The quantum defect of the 1s ns series around a charge 8 with an inner particle of mass 4 and charge −2

In atomic units and in the continuum, with a fixed centre, H = p₁²/8 + p₂²/2 − 16/r₁ − 8/r₂ + 2/r₁₂. Write its levels with L = 0 and even parity as −512 + εₙ, for n = 1, 2, …, and bound εₙ.

Final and intermediate bounds are rounded outwards (lower ones down, upper ones up), with their coefficients rounded in the safe direction. Gaps come from the printed bounds.

1. Projection. Let P put particle 1 in e^(−64r), at −512. States orthogonal to P lie above −128 − 32 = −160 even without repulsion. As ⟨r₁²⟩ = 3/4096 ≤ 0.0271², Pr₁₂P ≤ √(r² + 0.0271²)P, with r = r₂. By Cauchy–Schwarz 1/r₁₂ ≥ P(Pr₁₂P)⁻¹P, so the εₙ lie above the s levels of V = −8/r + 2/√(r² + 0.0271²).

2. Tangents. With y = r/0.0271, the repulsion is 0.0542f(y)/r², where f = y²/√(1 + y²). Its slope y(y² + 2)/(1 + y²)^(3/2) rises until y = √2 and then stays above 1, so f lies above its tangents of slope at most 1, whose coefficients are rounded down here. Each gives a Coulomb potential with a 1/r² term, which is solved by lowering ℓ and n by some δ. The rows include the best of six tangents tried.
At y = 8/15, the line 0.836y − 0.196 gives V ≥ −6.328/r − 0.0107/r², δ = 0.5 − √(0.5² − 0.0214) ≤ 0.0219 and ε₁ ≥ −6.328²/(2·0.9781²) ≥ −20.93.
At y = 3/4, the line 0.984y − 0.288 gives V ≥ −6.032/r − 0.0157/r², δ = 0.5 − √(0.5² − 0.0314) ≤ 0.0325 and ε₁ ≥ −6.032²/(2·0.9675²) ≥ −19.44.
At y² = (√5 − 1)/2, the line y − 0.301 gives V ≥ −6/r − 0.0164/r², δ = 0.5 − √(0.5² − 0.0328) ≤ 0.0340 and ε₁ ≥ −6²/(2·0.966²) ≥ −19.29.

3. Trial states. The cloud of e^(−64r) has the potential 1/r − (64 + 1/r)e^(−128r) < 1/r. So outer orbitals of charge 6 give εₙ ≤ −18/n², by min–max. For e^(−6r) the exponential term takes off a further 2·(3/35)³·(64 + 70) ≥ 0.16, so ε₁ ≤ −18 − 0.16 = −18.16.

Result: −19.29 ≤ ε₁ ≤ −18.16. Relative to the fully screened binding energy, 18, the gaps are 15.4% (slope 0.836), 7.1% (slope 0.984) and 6.3% (slope 1). Higher up, with the best of these lines each time:
−4.66 ≤ −6²/(2·1.966²) ≤ ε₂ ≤ −9/2 = −4.5
−2.047 ≤ −6²/(2·2.966²) ≤ ε₃ ≤ −2
−0.7299 ≤ −6²/(2·4.966²) ≤ ε₅ ≤ −18/25 = −0.72
−0.04516 ≤ −6²/(2·19.966²) ≤ ε₂₀ ≤ −9/200 = −0.045
Every member's quantum defect lies between 0 and 0.0340.